A spin-8 Bose gas with collision energies 3, 8, 5, 4, 4, 0, 5, 7, 1: bounds for all particle numbers

N bosons of spin f = 8 share one spatial mode, so each has 17 states. With n_F the number of pairs of total spin F = 0, 2, 4, 6, 8, 10, 12, 14, 16,
H = 3 n₀ + 8 n₂ + 5 n₄ + 4 n₆ + 4 n₈ + 5 n₁₂ + 7 n₁₄ + n₁₆.
Bound the ground-state energy E_N for every N, and the energy per pair e = lim 2E_N/N².

After allowing for any numerical error, bounds are rounded outwards (lower ones down, upper ones up), and the certificate's constant and x_F terms down. Gaps and percentages come from the printed numbers, and pair fractions are rounded to sum to 1.

The energy per pair is linear in the fractions x_F of pairs with each F, and any condensate bounds it from above. In one Zeeman state the x_F are squared Clebsch–Gordan coefficients, and the energies are about 1 for |8⟩, 3.903 for |7⟩, 3.900 for |6⟩, 2.626 for |5⟩, 3.127 for |4⟩, 3.244 for |3⟩, 3.447 for |2⟩, 3.854 for |1⟩ and 3.645 for |0⟩. The lowest has x = (0, 0, 0, 0, 0, 0, 0, 0, 1). Among all superpositions of two Zeeman states, the following have the two lowest interior minima. The state √p |6⟩ + √(1 − p) |4⟩ has at most 3.90002 p² + 3.12695 (1 − p)² + 1.72598 p(1 − p), which is at most 2.1601 at p = 0.427. The state √p |5⟩ + √(1 − p) |2⟩ has at most 2.62551 p² + 3.44686 (1 − p)² + 4.44077 p(1 − p), which is at most 2.5250 at p = 0.752. A search over all 17 amplitudes finds nothing below the best of these, so e ≤ 1.0000, with x ≈ (0, 0, 0, 0, 0, 0, 0, 0, 1.000).

For k = 1, …, 16, the rank-k multipole's square, N + 2 Σ R_k(F) n_F with the 6j symbol R_k(F) = 17{8 8 F; 8 8 k}, isn't negative. So G_k = Σ R_k(F) x_F ≥ −1/(N − 1), which tends to 0. Minimizing over the x_F under such conditions bounds e from below. Start from e ≥ 0 at x₁₀ = 1, and each time impose the violated one that gains most. Only the closest runners-up are named, and bounds come from the unrounded minima.
1. G₉ = (−17480 x₀ + 5175 x₂ + 690 x₄ − 3915 x₆ + 5084 x₈ − 5309 x₁₀ + 5110 x₁₂ + 2761 x₁₄ + 64 x₁₆)/17480 is −0.304 there. Imposing G₉ ≥ 0 gives e ≥ 0.9880, at x₁₀ ≈ 0.0119 and x₁₆ ≈ 0.9881. In its place, G₅ (which was −0.33) would give 0.6662, G₂ (which was −0.42) would give 0.3762 and G₁₀ (which was −0.12) would give 0.3257.
2. G₁₀ ≈ x₀ − 0.42325 x₂ + 0.21199 x₄ − 0.09315 x₆ + 0.05515 x₈ − 0.1218 x₁₀ + 0.34296 x₁₂ + 0.0667 x₁₄ + 0.00095 x₁₆ is −0.00051 there. Imposing G₁₀ ≥ 0 gives e ≥ 0.9900, at x₀ ≈ 0.00037, x₁₀ ≈ 0.01071 and x₁₆ ≈ 0.98892.
3. G₁₅ ≈ −x₀ − 0.1754 x₂ + 0.4561 x₄ + 0.3371 x₆ + 0.0952 x₈ + 0.0121 x₁₀ + 0.0006 x₁₂ + 1×10⁻⁵ x₁₄ + 3×10⁻⁸ x₁₆ is −0.00024 there. Imposing G₁₅ ≥ 0 gives e ≥ 0.9912, at x₀ ≈ 0.0003, x₄ ≈ 0.0004, x₁₀ ≈ 0.0109 and x₁₆ ≈ 0.9884.
All 16 now hold. As Σ x_F = 1,
3 x₀ + 8 x₂ + 5 x₄ + 4 x₆ + 4 x₈ + 5 x₁₂ + 7 x₁₄ + x₁₆ ≥ 0.99124 + 0.41214 G₉ + 7.6284 G₁₀ + 5.2075 G₁₅ + 11.02902 x₂ + 2.05598 x₆ + 1.97246 x₈ + 1.26868 x₁₂ + 5.43479 x₁₄,
so for every N, 0.99124 N(N − 1) − 13.24804 N ≤ 2E_N ≤ N(N − 1). This certificate is rounded.

Unrounded, the best condensate has, for k ≤ 8, G₁ ≈ 0.89, G₂ ≈ 0.70, G₃ ≈ 0.49, G₄ ≈ 0.30, G₅ ≈ 0.17, G₆ ≈ 0.079, G₇ ≈ 0.033, G₈ ≈ 0.012. Its excess of 0.00876 over 0.99124 comes from the certificate's terms (multiplier times value in the unrounded state), led by 7.6284·0.000949 for G₁₀ (83%) and 0.41214·0.00366 for G₉ (17%).

Any q of the bosons have at least the q-particle ground energy, so that energy per pair also bounds e. It can be taken for the plain H, or after subtracting the best multiples of the G_k.
q | levels | e ≥, plain | e ≥, with G_k | gap | time
2 | 9 | 0.0000 | 0.9912 | 0.32% | 3 ms
3 | 41 | 0.9612 | 0.9992 | 0.029% | 90 ms
4 | 177 | 0.9999 | 0.9999 | 0.0037% | 90 ms
Gaps are shares of 569/153 − 1.0000, the gain over the mean pair energy. So 0.9999 ≤ e ≤ 1.0000, with the lower bound from the row q = 4, whose own certificate isn't printed.

At finite N, the bounds on E_N are:
N | ≥ (same certificate) | ≥ (linear program at this N) | ≤ (diagonalization) | ≤ (condensate)
4 | −20.6 | 0.4 | 6.0 | 6.0
5 | −23.3 | 1.7 | 10.0 | 10.0
6 | −24.9 | 5.0 | 15.0 | 15.0
8 | −25.3 | 14.6 | 28.0 | 28.0